Choosing moments to bound the energy of 1,4-dihydropyrazine in the extended Hubbard model

The molecule is C₄H₆N₂, with the SMILES C1=CNC=CN1. Its six heavy atoms, numbered in that order, have one π orbital each, and the six bonds are 1–2–3–4–5–6 and 1–6. The Hamiltonian is H = −t Σ hᵢⱼ + Σ εᵢnᵢ + U Σ nᵢ↑nᵢ↓ + V Σ (nᵢ − zᵢ)(nⱼ − zⱼ), where hᵢⱼ = Σσ (c†ᵢσ cⱼσ + h.c.) hops along a bond. Here t = 1, U = 8 and V = 1 on the bonds, so energies are in units of t. The site energy εᵢ is −5.5 on nitrogens 3 and 6, and 0 elsewhere. The core charge zᵢ is 2 on atoms 3 and 6, and 1 elsewhere.

E₀ is the lowest energy of this finite lattice model with eight π electrons. Which of 11 families of constraints raise a lower bound on it most cheaply?

Bounds are rounded outwards (lower ones down, upper ones up), and in the table of candidates, shares between 1.5% and 2% are rounded down. Unless stated otherwise, gaps and percentages come from the printed numbers.

The Hückel levels are −5.908, −5.794, −1, −0.592, 1 and 1.294, so eight free electrons close a shell below a gap of 1.592, at a total of −26.59. With the interaction, the best determinant found, which breaks spin symmetry with |n↑ − n↓| up to 0.92, gives E₀ ≤ −7.4072, and a numerical eigenvector of spin 0 over 225 determinants gives E₀ ≤ −7.8770. Their difference, 0.4698, serves as the correlation energy.

A ground state makes the matrix ⟨A†B⟩ positive semidefinite for A, B in any list of operators, and has ⟨A†(Σnᵢ − 8)⟩ = 0, so the least ⟨H⟩ under these conditions is a lower bound. The first list has 1, cᵢσ, nᵢ, nᵢ↑nᵢ↓, cᵢ↑cᵢ↓, the spins Sᵢ and their adjoints. Averaging over spin rotations and the four permutations of the atoms that preserve H leaves 42 unknown moments, and the bound is −10.7961. No state has the optimal moments found. They make atom 1 empty, single and double with probabilities p₀ = 0.000, p₁ = 0.964 and p₂ = 0.036, for which Cauchy–Schwarz limits √(⟨h₁₂⟩² + ⟨h₁₆⟩²) to √(8p₁)(√p₀ + √p₂) = 0.53, yet they have √(1.928² + 0.366²) = 1.96.

At atom 1 the equations of motion are
  [c₁↑, H] = −c₂↑ − c₆↑ + 8n₁↓c₁↑ + φc₁↑,
  [n₁↓c₁↑, H] = 8n₁↓c₁↑ + φn₁↓c₁↑ − (n₁↓c₂↑ − S⁻₁c₂↓ + c†₂↓c₁↑c₁↓) − (n₁↓c₆↑ − S⁻₁c₆↓ + c†₆↓c₁↑c₁↓),
where φ = (n₂ − 1) + (n₆ − 2) is the potential of the other atoms.
They suggest some of these 11 candidates, each taken together with adjoints, spin-rotated images and i ↔ j:
- Hubbard operators: nᵢ↓cᵢ↑ on the 6 atoms
- bond hops: c†ᵢσ cⱼσ′ on the 6 bonds
- bond pairs: cᵢσ cⱼσ′ on the 6 bonds
- spin-dressed electrons: Sᶻᵢcⱼ↑ + S⁻ᵢcⱼ↓ on the 6 bonds
- pair-dressed holes: c†ⱼ↓cᵢ↑cᵢ↓ on the 6 bonds
- electron triples: cᵢ↑cᵢ↓cⱼ↑ on the 6 bonds
- distant spin dressings: Sᶻᵢcₖ↑ + S⁻ᵢcₖ↓ on the 6 pairs i, k two bonds apart
- distant charge dressings: nᵢcₖ↑ on the 6 pairs i, k two bonds apart
- two-site density matrices: ρ ⪰ 0 on the 6 bonds
- four-site density matrices: ρ ⪰ 0 on the 6 connected sets of four
- stationarity conditions: ⟨[H, A†B]⟩ = 0, true of any eigenstate, for A and B of the form cᵢ↑ or nᵢ↓cᵢ↑

Each round tries every candidate left. The table gives the share of the remaining gap that it closes, and in brackets the moments that it adds. Of those that close at least 2% and a third of the round's largest share, the best per added moment is kept. A row ends when its family is kept. We stop after six rounds. Figures for sets whose bounds aren't printed use unrounded values.

candidate | round 1 | round 2 | round 3 | round 4 | round 5 | round 6
Hubbard operators | 78% (14) | 47% (9)
bond hops | 89% (43) | 54% (40) | 45% (40) | 62% (35)
bond pairs | 83% (21) | 38% (18) | 10% (18) | 3% (16) | 3% (14) | 1.7% (14)
spin-dressed electrons | 0% (35) | 33% (30) | 49% (42)
pair-dressed holes | 64% (32) | 14% (29) | 11% (41) | 10% (60) | 15% (56) | 14% (69)
electron triples | 0% (28) | 0% (24) | 0% (24) | 0% (22) | 3% (20) | 2% (20)
distant spin dressings | 0% (35) | 0% (35) | 30% (39) | 5% (60) | 34% (54)
distant charge dressings | 4% (34) | 0.4% (34) | 20% (38) | 48% (64) | 29% (58) | 46% (68)
two-site density matrices | 78% (5)
four-site density matrices | 99.6% (1268) | 98% (1263) | 98% (1254) | 99% (1217) | 98% (1190) | 98% (1162)
stationarity conditions | 0% (12) | 0% (12) | 0% (12) | 0% (12) | 0% (11) | 0.2% (11)

round | added | moments | largest block | seconds for the kept set | E₀ ≥ | gap/correlation energy
1 | two-site density matrices | 47 | 4 | 0.07 | −8.5076 | 134%
2 | Hubbard operators | 56 | 4 | 0.07 | −8.2104 | 71%
3 | spin-dressed electrons | 98 | 7 | 0.1 | −8.0465 | 36%
4 | bond hops | 133 | 7 | 0.1 | −7.9420 | 14%
5 | distant spin dressings | 187 | 10 | 0.2 | −7.9198 | 9.1%
6 | distant charge dressings | 255 | 13 | 0.4 | −7.9002 | 4.9%

The spin-dressed electrons work together with the two-site density matrices: they raise the bound by under 0.001 in round 1, but by 0.206 in round 2. Once the two-site density matrices are in, the gain from four-site density matrices falls from 2.906 to 0.618. Leaving one family out of the final set multiplies its gap by 1.13 (two-site density matrices), 5.3 (Hubbard operators), 3.8 (spin-dressed electrons), 3.1 (bond hops), 2.0 (distant spin dressings) and 1.84 (distant charge dressings).

Here are some uncertified moments of the optima found, beside the symmetry-averaged trial state's. Spin correlations are left out where the energy needn't fix them yet.

moment | round 1 | round 2 | round 6 | trial state
⟨n₁⟩ | 1.066 | 1.057 | 1.042 | 1.038
⟨n₃⟩ | 1.868 | 1.885 | 1.917 | 1.923
⟨n₁↑n₁↓⟩ | 0.090 | 0.094 | 0.073 | 0.070
⟨n₃↑n₃↓⟩ | 0.868 | 0.885 | 0.917 | 0.924
⟨h₁₂⟩ | 0.924 | 1.078 | 0.973 | 0.972
⟨h₁₆⟩ | 0.604 | 0.489 | 0.397 | 0.380
⟨S₁·S₂⟩ | – | – | −0.640 | −0.646
⟨S₁·S₆⟩ | – | – | −0.007 | −0.004

The mean occupations per one-electron orbital, each rounded on its own, are:

level | round 1 | round 2 | round 6 | trial state
−5.908 | 1.999 | 1.998 | 1.998 | 1.999
−5.794 | 1.986 | 1.979 | 1.986 | 1.990
−1.000 | 2.000 | 1.714 | 1.565 | 1.539
−0.592 | 0.956 | 1.417 | 1.460 | 1.481
1.000 | 1.045 | 0.607 | 0.536 | 0.525
1.294 | 0.014 | 0.285 | 0.455 | 0.467

With the multipliers checked in interval arithmetic, the families kept give −7.9002 ≤ E₀ ≤ −7.8770. For other values of V, here is the bracket with the first list and Hubbard operators, and the share of it that one more family closes.

V | 0 | 2 | 4 | 8
E₀ ≤ | −7.645 | −8.178 | −9.204 | −20.126
E₀ ≥ | −7.821 | −9.614 | −13.042 | −33.144
bond hops | 24% | 72% | 58% | 11%
bond pairs | 0% | 28% | 9% | 63%
spin-dressed electrons | 87% | 26% | 0.1% | 2%
pair-dressed holes | 10% | 4% | 0% | 0.5%
electron triples | 0% | 33% | 17% | 59%
distant spin dressings | 57% | 12% | 0% | 0.1%
distant charge dressings | 4% | 51% | 47% | 12%
two-site density matrices | 24% | 55% | 52% | 78%
four-site density matrices | 98% | 99% | 95% | 99.5%
stationarity conditions | 20% | 0% | 0% | 0%